A moment bootstrap for the spinless t–V model on a chain with pentagons and four sites per cell at n = 1/2

Spinless fermions move on an infinite one-dimensional lattice with sites A, B, C and D in each cell. Each cell's bonds, with the far end's cell offset in brackets, are of four types:
  α: A–C
  β: A–D, A–D(1)
  γ: B–C
  δ: C–C(1)
Coordination numbers are 3 for A, 1 for B, 4 for C, and 2 for D.

  H = Σ_bonds [−t T_ij + V q_i q_j],

with T_ij = c†_i c_j + h.c. and q_i = n_i − ½. Here t = 1 and V = 3. There are n = 1/2 fermions per site, or 2 per cell, and e is the ground-state energy per site. Which families of operators raise the lower bound on e most?

Bounds on e are rounded outwards (lower ones down, upper ones up), and a tiny safety margin can shift even round values. Gaps and percentages come from the rounded bounds.

For any operators O_a, the matrix ⟨O_a† O_b⟩ is positive semidefinite. The expectation values (moments) of a ground state averaged over the symmetries of H obey this. So the least energy of all symmetric moments that do, and that have the given density, is a lower bound, which a sum of squares certifies. Sites are named by position, so B1 is site B of cell 1. The equations of motion
  [c(A0), H] = −[c(C0) + c(D0) + c(D1)] + 3 [q(C0) + q(D0) + q(D1)] c(A0),
  [c(B0), H] = −c(C0) + 3 q(C0) c(B0),
  [c(C1), H] = −[c(C0) + c(A1) + c(B1) + c(C2)] + 3 [q(C0) + q(A1) + q(B1) + q(C2)] c(C1)
suggest which O to try.

Positive density matrices on single bonds, kept throughout, give e ≥ −2.1876. At that optimum the amplitudes g = ⟨c†_i c_j⟩ around site C have Σg² = 4 × 0.500² ≈ 1.000, above Pauli's limit ⟨n⟩(1 − ⟨n⟩) = 0.500 × 0.500 ≈ 0.250. Operators are taken from windows: those of radius 0 to 5, counted in bonds, around the site D0 hold 1, 3, 7, 13, 19 and 25 sites. Taking as O every c_i and c†_i in the largest window gives −1.6101. With windows of radius 0, 1, 2, 3 and 5 this bound is −2.1876, −2.0411, −1.7966, −1.6173 and −1.6101.

Upper bounds come from trial states. Uncorrelated sites, filled at random, have energy 0. A Hartree–Fock state in a quadrupled cell (densities that differ by up to 0.72 on equivalent sites) gives e ≤ −1.0450. Matrix-product states of bond dimension 16 and 40 give e ≤ −1.0782 and −1.0794. A gap is the distance from a lower bound to −1.0794, relative to the energy 1.0794 gained over the uncorrelated sites.

Each round now tries every remaining family and keeps the best. One-site operators fill the window of radius 5, and the others that of radius 4, which has 21 bonds. Here a pair i, j is a bond; a triple i, j, k is any three connected sites; l is two bonds from i. Adjoints are included. The 6-site ρ is the density matrix of the sites A0 B0 C0 A1 C1 D1. A ground state also has ⟨[H, O]⟩ = 0, which is tried for number-conserving O of low degree whose equation needs no new moments. Trials above a size limit were skipped. Each entry is the rise of the rounded lower bound, in percent of the distance 0.5307 from −1.6101 to the upper bound, and 0 stands for anything under 0.05.
family | new moments at first | round 1 | round 2 | round 3 | round 4
{n_i, c†_i c_j} | 245 | 79.7 | kept | kept | kept
c_i c_j | 54 | 1.6 | 8.3 | 0 | 0
q_i c_j | 365 | 74.9 | 10.3 | 0.6 | kept
q_i q_j | 54 | 0 | 0 | not tried | not tried
c_i c_j c_k | 262 | 0 | 0 | 0.3 | not tried
c†_i c_l | 365 | 0 | 11.2 | kept | kept
c_i c_l | 201 | 0 | 0 | 0 | not tried
q_i c_l | 1018 | 0.8 | 5.1 | not tried | not tried
6-site ρ | 414 | 74.3 | 8.4 | 0.4 | not tried
⟨[H, O]⟩ = 0 | 0 | no equations | 0 | 0.1 | 0.2
Once {n_i, c†_i c_j} is in, the gain from c†_i c_l grows from 0% to 11.2%. Once {n_i, c†_i c_j} is in, the gain from c_i c_j grows from 1.6% to 8.3%. Most of what 6-site ρ offered in round 1 is also supplied by {n_i, c†_i c_j}. Most of what q_i c_j offered in round 1 is also supplied by {n_i, c†_i c_j}.

In the ladder each row adds to those above it. The last columns are some uncertified means at one optimum. Sums and limits use their unrounded values.
added | moments | largest matrix | seconds for this solve alone | lower bound | gap | T_ij on α | q_i q_j on α | T_ij on β | q_i q_j on β | T_ij on δ | Σg² | Pauli's limit
bonds only | 12 | 2 | <0.1 | −2.1876 | 103% | 1.000 | −0.250 | 1.000 | −0.250 | 1.000 | 1.000 | 0.250
c_i | 65 | 25 | <0.1 | −1.6101 | 49% | 0.362 | −0.250 | 0.602 | −0.250 | 0.333 | 0.244 | 0.250
{n_i, c†_i c_j} | 310 | 68 | 0.1 | −1.1873 | 10% | 0.383 | −0.103 | 0.550 | −0.159 | 0.374 | 0.209 | 0.250
c†_i c_l | 1114 | 150 | 2 | −1.1276 | 4.5% | 0.265 | −0.102 | 0.509 | −0.172 | 0.246 | 0.151 | 0.250
q_i c_j | 1421 | 150 | 2 | −1.1244 | 4.2% | 0.253 | −0.100 | 0.507 | −0.172 | 0.235 | 0.148 | 0.250
⟨[H, O]⟩ = 0 | 1421 | 150 | 3 | −1.1232 | 4.1% | 0.239 | −0.100 | 0.498 | −0.176 | 0.225 | 0.147 | 0.250

From the bound −1.1232 after round 4, leaving out {n_i, c†_i c_j} costs 0.0710; c†_i c_l costs 0.0079; c_i costs 0.0044; q_i c_j costs 0.0040; ⟨[H, O]⟩ = 0 costs 0.0012.

The gap 0.0438 of the best bound splits among the terms of H by the difference of their uncertified means:
term | coefficient per site | mean in the bound | in the best trial state | part of the gap
T_ij on α bonds | −0.25 | 0.2391 | 0.2346 | 0.0011
q_i q_j on α bonds | 0.75 | −0.0996 | −0.0679 | 0.0238
T_ij on β bonds | −0.5 | 0.4976 | 0.5115 | −0.0070
q_i q_j on β bonds | 1.5 | −0.1758 | −0.1604 | 0.0231
T_ij on γ bonds | −0.25 | 0.6562 | 0.7746 | −0.0296
q_i q_j on γ bonds | 0.75 | −0.2206 | −0.2167 | 0.0029
T_ij on δ bonds | −0.25 | 0.2254 | 0.2217 | 0.0009
q_i q_j on δ bonds | 0.75 | −0.1204 | −0.0825 | 0.0284
These approximate parts add up to 0.0436.

Result: −1.1232 ≤ e ≤ −1.0794, a gap of 4.1%. The best mean-field energy found, −1.0450, is too high by 0.0344 to 0.0782.